Order of two Bloch levels at N in a body-centred cubic lattice with space group Im3̄m

A particle in the infinite continuum has H = −∇² + V, with

V = 1.5 C₁ − 0.5 C₂
C₁ = cos 2x cos y cos z + cyclic
C₂ = cos(2x + 2y) + cos(2x − 2y) + cyclic

Lengths are in units of a/2π and energies of (2πħ/a)²/2m, for a cube of side a. Reciprocal vectors G = (h, j, l) have integer entries with h + j + l even, and |G|² = h² + j² + l².

At Bloch vector k = (1/2, 1/2, 0), sector A is even under (x, y, z) → (y, x, z), and odd under (−y, −x, z) and (−x, −y, −z). Sector B is even under (−y, −x, z), (−x, −y, z) and (y, x, −z). Bound their lowest levels, E_A and E_B, and Δ = E_B − E_A. “+ cyclic” adds the two images, under x → y → z → x, of all the terms before it in its sum.

Bounds are rounded outwards (lower ones down, upper ones up), and each term in a sum's upper bound is rounded up. Percentages, and bounds on Δ for this V, come from the printed numbers.

Term by term V ≥ −(1.5×3 + 0.5×6) = −7.5, and subdividing the cell proves V ≥ v = −4.51.

Sector A has symmetrized waves of kinetic energy 0.5, 2.5, 3.5, …, of which eleven are needed.

function | kinetic energy t | mean square
f₁ = sin(x/2 + y/2) | 0.5 | 1/2
f₂ = sin(3x/2 + y/2) cos z + sin(x/2 + 3y/2) cos z | 3.5 | 1/2
f₃ = sin(3x/2 + 3y/2) | 4.5 | 1/2
f₄ = sin(x/2 + y/2) cos 2z | 4.5 | 1/4
f₅ = sin(3x/2 − y/2) cos 2z − sin(x/2 − 3y/2) cos 2z | 6.5 | 1/2
f₆ = sin(5x/2 − y/2) cos z − sin(x/2 − 5y/2) cos z | 7.5 | 1/2
f₇ = sin(5x/2 − 3y/2) − sin(3x/2 − 5y/2) | 8.5 | 1
f₈ = sin(3x/2 + 3y/2) cos 2z | 8.5 | 1/4
f₉ = sin(5x/2 + 3y/2) cos z + sin(3x/2 + 5y/2) cos z | 9.5 | 1/2
f₁₀ = sin(5x/2 + y/2) cos 2z + sin(x/2 + 5y/2) cos 2z | 10.5 | 1/2
f₁₁ = sin(5x/2 + 5y/2) | 12.5 | 1/2

C₁f₁ = −(1/4) f₂ − (1/4) f₄ + (1/4) f₅ + (1/4) f₆ + (1/4) f₈ + (1/4) f₉
C₂f₁ = −(1/2) f₃ − f₅ + (1/2) f₇ + f₁₀ + (1/2) f₁₁
Vf₁ = −0.375 f₂ + 0.25 f₃ − 0.375 f₄ + 0.875 f₅ + 0.375 f₆ − 0.25 f₇ + 0.375 f₈ + 0.375 f₉ − 0.5 f₁₀ − 0.25 f₁₁

So f₁ has energy θ = 0.5, and squared couplings (after normalization) w₂ = 0.375² = 0.140625, w₃ = 0.25² = 0.0625, w₄ = 0.375²/2 = 0.0703125, w₅ = 0.875² = 0.765625, w₆ = 0.375² = 0.140625, w₇ = 0.25²×2 = 0.125, w₈ = 0.375²/2 = 0.0703125, w₉ = 0.375² = 0.140625, w₁₀ = 0.5² = 0.25 and w₁₁ = 0.25² = 0.0625. W = V − v is nonnegative with mean 4.51 in f₁, so Cauchy–Schwarz gives W ≥ |Wf₁⟩⟨Wf₁|/⟨f₁, Wf₁⟩ (Aronszajn). This rank-one term lifts the lowest level of −∇² + v from −4.01 to at least E, for any E between that and the next level, −2.01, at which Σ w/(t + v − E) ≤ 4.51²/(E + 4.01) − 4.51. At E = −2.02 the left side is 0.140625/1.01 + 0.1328125/2.01 + 0.765625/4.01 + 0.140625/5.01 + 0.1953125/6.01 + 0.140625/7.01 + 0.25/8.01 + 0.0625/10.01 ≤ 0.140 + 0.067 + 0.191 + 0.029 + 0.033 + 0.021 + 0.032 + 0.007 = 0.520 and the right is at least 5.711, so E_A ≥ −2.02. V averages −0.25 in f₅, so f₁ + u f₅ has energy (0.5 + 1.75 u + 6.25 u²)/(1 + u²), and u = −0.15 gives E_A ≤ 0.37.

Sector B starts at t = 0.5, 1.5, 2.5, …, of which twelve are needed.

function | t | mean square
g₁ = cos(x/2 + y/2) | 0.5 | 1/2
g₂ = cos(3x/2 + y/2) cos z + cos(x/2 + 3y/2) cos z | 3.5 | 1/2
g₃ = cos(3x/2 + 3y/2) | 4.5 | 1/2
g₄ = cos(x/2 + y/2) cos 2z | 4.5 | 1/4
g₅ = cos(3x/2 − 3y/2) cos z | 5.5 | 1/4
g₆ = cos(3x/2 − y/2) cos 2z + cos(x/2 − 3y/2) cos 2z | 6.5 | 1/2
g₇ = cos(5x/2 − y/2) cos z + cos(x/2 − 5y/2) cos z | 7.5 | 1/2
g₈ = cos(5x/2 − 3y/2) + cos(3x/2 − 5y/2) | 8.5 | 1
g₉ = cos(3x/2 + 3y/2) cos 2z | 8.5 | 1/4
g₁₀ = cos(5x/2 + 3y/2) cos z + cos(3x/2 + 5y/2) cos z | 9.5 | 1/2
g₁₁ = cos(5x/2 + y/2) cos 2z + cos(x/2 + 5y/2) cos 2z | 10.5 | 1/2
g₁₂ = cos(5x/2 + 5y/2) | 12.5 | 1/2

C₁g₁ = (1/4) g₂ + (1/4) g₄ + (1/2) g₅ + (1/4) g₆ + (1/4) g₇ + (1/4) g₉ + (1/4) g₁₀
C₂g₁ = (1/2) g₃ + g₆ + (1/2) g₈ + g₁₁ + (1/2) g₁₂
Vg₁ = 0.375 g₂ − 0.25 g₃ + 0.375 g₄ + 0.75 g₅ − 0.125 g₆ + 0.375 g₇ − 0.25 g₈ + 0.375 g₉ + 0.375 g₁₀ − 0.5 g₁₁ − 0.25 g₁₂

Here θ = 0.5, and w₂ = 0.375² = 0.140625, w₃ = 0.25² = 0.0625, w₄ = 0.375²/2 = 0.0703125, w₅ = 0.75²/2 = 0.28125, w₆ = 0.125² = 0.015625, w₇ = 0.375² = 0.140625, w₈ = 0.25²×2 = 0.125, w₉ = 0.375²/2 = 0.0703125, w₁₀ = 0.375² = 0.140625, w₁₁ = 0.5² = 0.25 and w₁₂ = 0.25² = 0.0625. Now W has mean 4.51, and E = −3.02 lies between −4.01 and −3.01. The sum is 0.140625/2.01 + 0.1328125/3.01 + 0.28125/4.01 + 0.015625/5.01 + 0.140625/6.01 + 0.1953125/7.01 + 0.140625/8.01 + 0.25/9.01 + 0.0625/11.01 ≤ 0.070 + 0.045 + 0.071 + 0.004 + 0.024 + 0.028 + 0.018 + 0.028 + 0.006 = 0.294, against 4.51²/0.99 − 4.51 ≥ 16.035, so E_B ≥ −3.02. V averages 0 in g₅, so g₁ + u g₅ has energy (0.5 + 0.75 u + 2.75 u²)/(1 + 0.5 u²), and u = −0.15 gives E_B ≤ 0.45.

So far −3.39 ≤ Δ ≤ 2.47, which leaves the order open. Now let P project on a sector's n functions of least kinetic energy, listed above or not. Ritz's upper bound ignores the rest. Schur's lower bound keeps the couplings to them, but lowers V to −4.51 among them. Aronszajn's lowers W = V + 4.51 ≥ 0 to WP(PWP)⁻¹PW, and also bounds the second level, which Temple's inequality needs.

sector | n | Ritz (upper) | Schur | Aronszajn | Temple | (upper − best lower)/splitting | time
A | 1 | 0.50 | −2.02 | −2.02 | no bound | 4055% | 4 ms
A | 3 | 0.46 | −0.57 | −0.38 | no bound | 1352% | 3 ms
A | 7 | 0.28 | 0.05 | 0.07 | −0.46 | 338% | 3 ms
A | 16 | 0.1728 | 0.1628 | 0.1634 | 0.0890 | 15% | 3 ms
A | 37 | 0.16594 | 0.16495 | 0.16498 | 0.15225 | 1.5% | 6 ms
A | 84 | 0.1651074 | 0.1651025 | 0.1651026 | 0.1649782 | 0.0077% | 14 ms
A | 185 | 0.16510299 | 0.16510297 | 0.16510297 | 0.16510282 | 3.2×10⁻⁵% | 53 ms
B | 1 | 0.50 | −3.02 | −3.02 | no bound | 5664% | 3 ms
B | 3 | 0.50 | −1.22 | −1.11 | no bound | 2591% | 4 ms
B | 7 | 0.36 | 0.09 | 0.12 | −1.49 | 386% | 4 ms
B | 16 | 0.245 | 0.219 | 0.220 | −0.012 | 40% | 4 ms
B | 38 | 0.2284 | 0.2270 | 0.2270 | 0.1986 | 2.3% | 7 ms
B | 85 | 0.2272612 | 0.2272519 | 0.2272521 | 0.2268749 | 0.015% | 17 ms
B | 189 | 0.22725280 | 0.22725278 | 0.22725278 | 0.22725227 | 3.2×10⁻⁵% | 62 ms

Hence 0.06214979 ≤ Δ ≤ 0.06214983, and A is lower. Among all the levels at this k (uncertified), E_A is band 1 and E_B is band 2.

First-order perturbation theory gives Δ = 0, missing the splitting. Second order gives 0.5 − 0.140625/3 − 0.1328125/4 − 0.765625/6 − 0.140625/7 − 0.1953125/8 − 0.140625/9 − 0.25/10 − 0.0625/12 ≈ 0.202 for A, which is provably too high, by about 59% of |Δ|. For B it gives 0.5 − 0.140625/3 − 0.1328125/4 − 0.28125/5 − 0.015625/6 − 0.140625/7 − 0.1953125/8 − 0.140625/9 − 0.25/10 − 0.0625/12 ≈ 0.271, which is provably too high, by about 70% of |Δ|.

With λV in place of V, the two unrounded second-order sums predict Δ ≈ 0.06875 λ².

λ | predicted | certified Δ
−1 | 0.0688 | [0.0573, 0.0574]
0.25 | 0.00430 | [0.00433, 0.00434]
0.5 | 0.0172 | [0.0171, 0.0172]
1 | 0.0688 | [0.0621, 0.0622]
2 | 0.275 | [0.0697, 0.0698]
4 | 1.10 | [0.00555, 0.00556]